A Robin wall in a linear-plus-cubic potential

(a) A particle on x > 0, with ψ′(0) = (1/4)ψ(0), has H = −d²/dx² + V with V = x³/4 + x/2 (ħ²/2m = 1). Enclose its lowest energy E₀.
(b) As in (a), with V = x³/4 + x.
(c) As in (a), with V = x³/4 + 9x.

Bounds are rounded outwards (lower ones down, upper ones up). Gaps and percentages come from the rounded numbers as printed.

(a) The energy is ∫(ψ′² + Vψ²) + (1/4)ψ(0)². Completing the square with any W gives ∫((ψ′ + Wψ)² + Uψ²), with U = V + W′ − W², plus a boundary term. The boundary term is (W(0) + 1/4)ψ(0)², so W(0) = −1/4 gives E₀ ≥ inf U.

With W = ax − 1/4, inf U is largest near a = 1.00. For W = x − 1/4, U = x³/4 + x/2 + 1 − (x² − x/2 + 1/16), and
  U − 15/16 = x³/4 − x² + x = (1/4)x(x − 2)² ≥ 0
so E₀ ≥ 15/16 > 0.937.

With W = ax/(x + 5) − 1/4, inf U is largest near a = 5.60. For W = 67x/(12(x + 5)) − 1/4, U = x³/4 + x/2 + 335/(12(x + 5)²) − (64x − 15)²/(144(x + 5)²), and
  (x + 5)²(U − 253/240) = x⁵/4 + 5x⁴/2 + 27x³/4 − 17639x²/720 + 367x/24 = x²(x − 1)²(x/4 + 3) + (25/2)x(x − 11/10)² + x²/720 + x/6 ≥ 0
so E₀ ≥ 253/240 > 1.054.

Upper bound. In this form of the energy a trial state needs no condition at 0. Take ψ = (1 + 2x)φ with φ = e^(−3x/2), so that ψ′/φ = 1/2 − 3x. Averaging over the normalized φ², ⟨xⁿ⁺¹⟩/⟨xⁿ⟩ = (n + 1)/3, so ⟨x⟩ = 1/3, ⟨x²⟩ = 2/9, ⟨x³⟩ = 2/9, ⟨x⁴⟩ = 8/27 and ⟨x⁵⟩ = 40/81. Then
  norm = ⟨4x² + 4x + 1⟩ = 8/9 + 4/3 + 1 = 29/9
  kinetic = ⟨9x² − 3x + 1/4⟩ = 2 − 1 + 1/4 = 5/4
  potential = ⟨x⁵ + x⁴ + 9x³/4 + 2x² + x/2⟩ = 40/81 + 8/27 + 1/2 + 4/9 + 1/6 = 154/81
Also ψ(0)²/∫φ² = 3, so E₀ ≤ (5/4 + 154/81 + 3/4)/(29/9) = 316/261 < 1.211.

So 1.054 ≤ E₀ ≤ 1.211, a gap of 14% of the zero-point energy. Numerically (uncertified) E₀ ≈ 1.1438. On the same scale the lower bounds 0.937 and 1.054 miss it by 18% and 7.9%, and the upper by 5.9%.

(b) The boundary term is (W(0) + 1/4)ψ(0)², so W(0) = −1/4 gives E₀ ≥ inf U.

With W = ax − 1/4, inf U is largest near a = 1.12. For W = 11x/10 − 1/4, U = x³/4 + x + 11/10 − (121x²/100 − 11x/20 + 1/16), and
  U − 83/80 = x³/4 − 121x²/100 + 31x/20 = (1/4)x(x − 121/50)² + 859x/10000 ≥ 0
so E₀ ≥ 83/80 > 1.037.

With W = ax/(x + 2) − 1/4, inf U is largest near a = 2.90. For W = 3x/(x + 2) − 1/4, U = x³/4 + x + 6/(x + 2)² − (11x − 2)²/(16(x + 2)²), and
  (x + 2)²(U − 33/25) = x⁵/4 + x⁴ + 2x³ − 1953x²/400 + 147x/100 + 47/100 = (x − 4/5)²(x³/4 + 7x²/5 + 102x/25 + 47/64) + 121x²/8000 + 169x/5000 ≥ 0
so E₀ ≥ 33/25 = 1.32.

Upper bound. Take ψ = (1 + 2x)φ with φ = e^(−3x/2), so that ψ′/φ = 1/2 − 3x. Averaging over the normalized φ², ⟨xⁿ⁺¹⟩/⟨xⁿ⟩ = (n + 1)/3, so ⟨x⟩ = 1/3, ⟨x²⟩ = 2/9, ⟨x³⟩ = 2/9, ⟨x⁴⟩ = 8/27 and ⟨x⁵⟩ = 40/81. Then
  norm = ⟨4x² + 4x + 1⟩ = 8/9 + 4/3 + 1 = 29/9
  kinetic = ⟨9x² − 3x + 1/4⟩ = 2 − 1 + 1/4 = 5/4
  potential = ⟨x⁵ + x⁴ + 17x³/4 + 4x² + x⟩ = 40/81 + 8/27 + 17/18 + 8/9 + 1/3 = 479/162
Also ψ(0)²/∫φ² = 3, so E₀ ≤ (5/4 + 479/162 + 3/4)/(29/9) = 803/522 < 1.539.

Take ψ = (1 + 5x/2 + 9x²/2)φ with φ = e^(−5x/2), so that ψ′/φ = 11x/4 − 45x²/4. Averaging over the normalized φ², ⟨xⁿ⁺¹⟩/⟨xⁿ⟩ = (n + 1)/5, so ⟨x⟩ = 1/5, ⟨x²⟩ = 2/25, ⟨x³⟩ = 6/125, ⟨x⁴⟩ = 24/625, ⟨x⁵⟩ = 24/625, ⟨x⁶⟩ = 144/3125 and ⟨x⁷⟩ = 1008/15625. Then
  norm = ⟨81x⁴/4 + 45x³/2 + 61x²/4 + 5x + 1⟩ = 486/625 + 27/25 + 61/50 + 1 + 1 = 6347/1250
  kinetic = ⟨2025x⁴/16 − 495x³/8 + 121x²/16⟩ = 243/50 − 297/100 + 121/200 = 499/200
  potential = ⟨81x⁷/16 + 45x⁶/8 + 385x⁵/16 + 95x⁴/4 + 31x³/2 + 5x² + x⟩ = 5103/15625 + 162/625 + 231/250 + 114/125 + 93/125 + 2/5 + 1/5 = 117681/31250
Also ψ(0)²/∫φ² = 5, so E₀ ≤ (499/200 + 117681/31250 + 5/4)/(6347/1250) < 1.480.

So 1.320 ≤ E₀ ≤ 1.480, a gap of 11% of the zero-point energy. Numerically (uncertified) E₀ ≈ 1.4641. On the same scale the lower bounds 1.037 and 1.320 miss it by 29% and 9.8%, and the upper bounds 1.539 and 1.480 by 5.1% and 1.1%.

(c) The boundary term is (W(0) + 1/4)ψ(0)², so W(0) = −1/4 gives E₀ ≥ inf U.

With W = ax − 1/4, inf U is largest near a = 1.77. For W = 3x/2 − 1/4, U = x³/4 + 9x + 3/2 − (9x²/4 − 3x/4 + 1/16), and
  U − 7/5 = x³/4 − 9x²/4 + 39x/4 + 3/80 = (1/4)x(x − 9/2)² + 75x/16 + 3/80 ≥ 0
so E₀ ≥ 7/5 = 1.4.

With W = ax/(x + 2) − 1/4, inf U is largest near a = 8.50. For W = 17x/(2(x + 2)) − 1/4, U = x³/4 + 9x + 17/(x + 2)² − (33x − 2)²/(16(x + 2)²), and
  (x + 2)²(U − 67/16) = x⁵/4 + x⁴ + 10x³ − 145x²/4 + 55x/2 = x(x − 3/2)²(x²/4 + 7x/4 + 151/272) + (961/68)x(x − 169/124)² ≥ 0
so E₀ ≥ 67/16 > 4.18.

Upper bound. Take ψ = (1 + 4x)φ with φ = e^(−3x), so that ψ′/φ = 1 − 12x. Averaging over the normalized φ², ⟨xⁿ⁺¹⟩/⟨xⁿ⟩ = (n + 1)/6, so ⟨x⟩ = 1/6, ⟨x²⟩ = 1/18, ⟨x³⟩ = 1/36, ⟨x⁴⟩ = 1/54 and ⟨x⁵⟩ = 5/324. Then
  norm = ⟨16x² + 8x + 1⟩ = 8/9 + 4/3 + 1 = 29/9
  kinetic = ⟨144x² − 24x + 1⟩ = 8 − 4 + 1 = 5
  potential = ⟨4x⁵ + 2x⁴ + 577x³/4 + 72x² + 9x⟩ = 5/81 + 1/27 + 577/144 + 4 + 3/2 = 12449/1296
Also ψ(0)²/∫φ² = 6, so E₀ ≤ (5 + 12449/1296 + 3/2)/(29/9) = 20873/4176 < 5.00.

So 4.18 ≤ E₀ ≤ 5.00, a gap of 17% of the zero-point energy. Numerically (uncertified) E₀ ≈ 4.923. On the same scale the lower bounds 1.40 and 4.18 miss it by 72% and 15%, and the upper by 1.6%.